Ising model on the checkerboard lattice, with J₁, J₂, J₃ and h

The infinite checkerboard lattice consists of the integer points (x, y) with x + y odd, with metric R² = x² + y². Only symmetries that also keep the grid of points with x and y both even count. Each site has a spin σ = ±1, and H = Σ J σᵢσⱼ − Σ h σᵢ, counting each pair once, with couplings labelled by symmetry class.

class | R² | example | pairs per site
1 | 2 | (1,0) to (0,1) | 2
2 | 4 | (−1,0) to (1,0) | 1
3 | 8 | (−1,0) to (1,2) | 2

Bound the ground-state energy per site, E₀, for (J₁, J₂, J₃, h) = (3, 2, 1, 10), (3, 3, 1, 20), (4, 1, −1, 15), (4, −1, 1, 18), (−3, 2, 1, 1), (−4, 1, 1, 3), (8, −2, 8, 1) and (3, −1, 1, 2).

With spatial averages M = ⟨σ⟩ and C = ⟨σᵢσⱼ⟩, the energy per site is E = 2J₁C₁ + J₂C₂ + 2J₃C₃ − hM. An inequality that holds in every state of a small cluster can be averaged over all the cluster's symmetry images. That makes it a linear constraint on these moments in any configuration, periodic or not. Below, a, b, c, … are the values on a cluster's sites, in order, and brackets give the classes of their pairs. Each step adds a constraint that the last optimum violates, and minimizes E again. The steps were picked from a wider search, with the final certificate known.

For (3, 2, 1, 10), E = −10M + 6C₁ + 2C₂ + 2C₃. Term by term, E ≥ −20 at the moments (M, C₁, C₂, C₃) = (1, −1, −1, −1).
On the pair a (1,0), b (0,1) [in class 1], L₁ = ⟨(1−a)(1−b)⟩ = 1 − 2M + C₁ ≥ 0. It was −2 at the last optimum; now linear programming gives E ≥ −10 at (0, −1, −1, −1).
On the straight row a (0,−1), b (1,0), c (2,1) [ab, bc in class 1; ac in 3], ⟨(a+b+c)²⟩ = 3 + 4C₁ + 2C₃ ≥ 1, as the sum is odd, so L₂ = 1 + 2C₁ + C₃ ≥ 0. It was −2; now E ≥ −9 at (1/2, 0, −1, −1).
On (−1,0), (1,0) [in class 2], L₃ = ⟨(1−a)(1−b)⟩ = 1 − 2M + C₂ ≥ 0. It was −1; now E ≥ −7 at (1/2, 0, 0, −1).
On (−1,0), (1,2) [in class 3], L₄ = ⟨(1−a)(1−b)⟩ = 1 − 2M + C₃ ≥ 0. It was −1; now E ≥ −20/3 at (1/3, −1/3, −1/3, −1/3).
On the square a (0,−1), b (−1,0), c (1,0), d (0,1) [ab, ac, bd, cd in 1; ad, bc in 2], ⟨(a+b+c+d−1)²⟩ = 5 − 8M + 8C₁ + 4C₂ ≥ 1, so L₅ = 1 − 2M + 2C₁ + C₂ ≥ 0. It was −2/3; now E ≥ −16/3 at (1/3, −1/3, 1/3, −1/3).
The certificate is E + 16/3 = (4/3)L₁ + (1/3)L₂ + (5/3)L₄ + 2L₅, in which no term is negative. From above, a search of periodic cells suggests σ = −1 only where y ≡ 0 mod 3 (6-site cell). Per cell 8 of 12, 2 of 6 and 8 of 12 pairs are antiparallel, which matches the optimum, so E₀ = −16/3.
Relative to the ordering energy (a uniformly random configuration’s energy minus this one’s), 16/3, the gap went 275%, 88%, 69%, 31%, 25%, 0, and dropping one constraint reopens it to 13% (L₁), 13% (L₂), 31% (L₄) or 25% (L₅). For general couplings the multipliers are (2J₁ − 4J₂ − 4J₃ + h)/3 on L₁, (4J₁ − 2J₂ + 4J₃ − h)/6 on L₂, (2J₂ + 8J₃ + h − 4J₁)/6 on L₄ and J₂ on L₅. Varying h alone, the proof holds for 6 ≤ h ≤ 12. Below 6 the structure is beaten by σ = −1 only at (1,0), (0,1), (2,1), (1,2), with periods (4,0), (0,4) (8-site 2×2 cell), with moments (0, 0, −1, −1). Above 12 it is beaten by σ = −1 only where y ≡ 1 mod 4 (4-site cell), with moments (1/2, 0, 0, 0).

For (3, 3, 1, 20), E = −20M + 6C₁ + 3C₂ + 2C₃. With L₁ to L₅, E ≥ −10 at (1/2, 0, 0, 0).
The certificate is E + 10 = 5L₁ + (5/2)L₃ + 2L₄ + (1/2)L₅. Take σ = −1 only where y ≡ 1 mod 4 (4-site cell). Per cell 4 of 8, 2 of 4 and 4 of 8 pairs are antiparallel, which matches the optimum, so E₀ = −10.
Relative to the ordering energy, 10, dropping one constraint reopens the gap to 50% (L₁), 50% (L₃), 30% (L₄) or 3.3% (L₅). As C₃ = −L₁ − (1/2)L₃ + L₄ + (1/2)L₅, any configuration within ε of E₀ has −(1/5)ε ≤ C₃ ≤ ε.

For (4, 1, −1, 15), E = −15M + 8C₁ + C₂ − 2C₃. With L₁ to L₅, E ≥ −19/2 at (1/2, 0, 0, 1).
The certificate is E + 19/2 = (13/2)L₁ + (1/4)L₃ + (3/4)L₅ + 2(1 − C₃). Take σ = −1 only at (1,0), with periods (2,2), (2,−2) (4-site √2×√2 cell). Per cell 4 of 8, 2 of 4 and 0 of 8 pairs are antiparallel, which matches the optimum, so E₀ = −19/2.
Relative to the ordering energy, 19/2, dropping one constraint reopens the gap to 68% (L₁), 5.3% (L₃) or 16% (L₅). For general couplings the multipliers are (h − 2J₂)/2 on L₁, (2J₂ + h − 4J₁)/4 on L₃, (4J₁ + 2J₂ − h)/4 on L₅ and −2J₃ on (1 − C₃). Varying h alone, the proof holds for 14 ≤ h ≤ 18. Below 14 the structure is beaten by σ = −1 only where x ≡ 1 mod 2 (2-site cell), with moments (0, −1, 1, 1). Above 18 it is beaten by σ = +1 everywhere, with moments (1, 1, 1, 1).

For (4, −1, 1, 18), E = −18M + 8C₁ − C₂ + 2C₃. With L₁ to L₅, E ≥ −31/3 at (1/3, −1/3, 1, −1/3).
On a (−1,0), b (1,0), c (−2,1), d (0,1), e (1,2) [ac, ad, bd, de in 1; ab in 2; be, cd in a further class 2′, with R² = 4; ae in 3; bc, ce in a further class 4, with R² = 10], ⟨(2a−b+c+d+e−1)²⟩ = 9 − 8M + 8C₁ − 4C₂ + 4C₃ ≥ 1, so L₆ = 2 − 2M + 2C₁ − C₂ + C₃ ≥ 0. It was −2/3; now E ≥ −10 at (1/2, 0, 1, 0).
The certificate is E + 10 = 7L₁ + (3/2)L₄ + (1/2)L₆ + (1/2)(1 − C₂). Take σ = −1 only where y ≡ 0 mod 4 (4-site cell). Per cell 4 of 8, 0 of 4 and 4 of 8 pairs are antiparallel, which matches the optimum, so E₀ = −10.
Relative to the ordering energy, 10, the gap went 3.3%, 0, and dropping one constraint reopens it to 70% (L₁), 30% (L₄) or 3.3% (L₆). The simpler choice of σ = +1 everywhere has moments (1, 1, 1, 1), so the certificate's nonzero term is L₆ = 2, and it lies (1/2)·2 = 1 above the lower bound.

For (−3, 2, 1, 1), E = −M − 6C₁ + 2C₂ + 2C₃. With L₁ to L₆, E ≥ −10 at (0, 1, −1, −1).
On (−1,0), (1,0), (0,1) [ac, bc in 1; ab in 2], (a+b−c)² ≥ 1 gives L₇ = 1 − 2C₁ + C₂ ≥ 0. It was −2; now E ≥ −6 at (0, 1, 1, −1).
On the sites of L₂, (a−b+c)² ≥ 1 gives L₈ = 1 − 2C₁ + C₃ ≥ 0. It was −2; now E ≥ −4 at (0, 0, −1, −1).
The certificate is E + 4 = (1/2)L₄ + 2L₇ + L₈ + (1/2)(1 + C₃). Take σ = −1 only at (1,0), (0,1), (2,1), (1,2), with periods (4,0), (0,4) (8-site 2×2 cell). Per cell 8 of 16, 8 of 8 and 16 of 16 pairs are antiparallel, which matches the optimum, so E₀ = −4.
Relative to the ordering energy, 4, the gap went 150%, 50%, 0, and dropping one constraint reopens it to 50% (L₇) or 50% (L₈). Dropping just L₄ costs nothing. As C₂ = −1 + L₇ − L₈ + (1 + C₃), and C₂ ≥ −1 always, any configuration within ε of E₀ has −1 ≤ C₂ ≤ −1 + 2ε.

For (−4, 1, 1, 3), E = −3M − 8C₁ + C₂ + 2C₃. With L₁ to L₈, E ≥ −8 at (1, 1, 1, 1).
The certificate is E + 8 = (3/2)L₄ + L₇ + (1/2)L₈ + 5(1 − C₁). Take σ = +1 everywhere. Per cell 0 of 4, 0 of 2 and 0 of 4 pairs are antiparallel, which matches the optimum, so E₀ = −8.
Relative to the ordering energy, 8, dropping one constraint reopens the gap to 13% (L₈). Dropping just L₄ or L₇ costs nothing. For general couplings the multipliers are h/2 on L₄, J₂ on L₇, (4J₃ − h)/2 on L₈ and h − 2J₁ − 2J₂ − 4J₃ on (1 − C₁). Varying h alone, the proof holds for 0 ≤ h ≤ 4.

For (8, −2, 8, 1), E = −M + 16C₁ − 2C₂ + 16C₃. With L₁ to L₈, E ≥ −18 at (0, 0, 1, −1).
The certificate is E + 18 = 8L₂ + (1/2)L₄ + 2(1 − C₂) + (15/2)(1 + C₃). Take σ = −1 only at (1,0), (3,0), (0,1), (0,3), with periods (4,0), (0,4) (8-site 2×2 cell). Per cell 8 of 16, 0 of 8 and 16 of 16 pairs are antiparallel, which matches the optimum, so E₀ = −18.
Relative to the ordering energy, 18, dropping one constraint reopens the gap to 83% (L₂). Dropping just L₄ costs nothing. The simpler choice of σ = −1 only where y ≡ 0 mod 3 (6-site cell) has moments (1/3, −1/3, 1/3, −1/3), so the certificate's nonzero terms are 1 − C₂ = 2/3 and 1 + C₃ = 2/3, and it lies 2·(2/3) + (15/2)·(2/3) = 19/3 above the lower bound.

For (3, −1, 1, 2), E = −2M + 6C₁ − C₂ + 2C₃. With L₁ to L₈, E ≥ −5 at (0, −1, 1, 1).
The certificate is E + 5 = L₁ + 2L₂ + (1 + C₁) + (1 − C₂). Take σ = −1 only where x ≡ 1 mod 2 (2-site cell). Per cell 4 of 4, 0 of 2 and 0 of 4 pairs are antiparallel, which matches the optimum, so E₀ = −5.
Relative to the ordering energy, 5, dropping one constraint reopens the gap to 40% (L₂). Dropping just L₁ costs nothing. As M = −(1/2)L₁ + (1/2)(1 + C₁), any configuration within ε of E₀ has −(1/2)ε ≤ M ≤ (1/2)ε.

The searches whose results were kept took 0.4 s.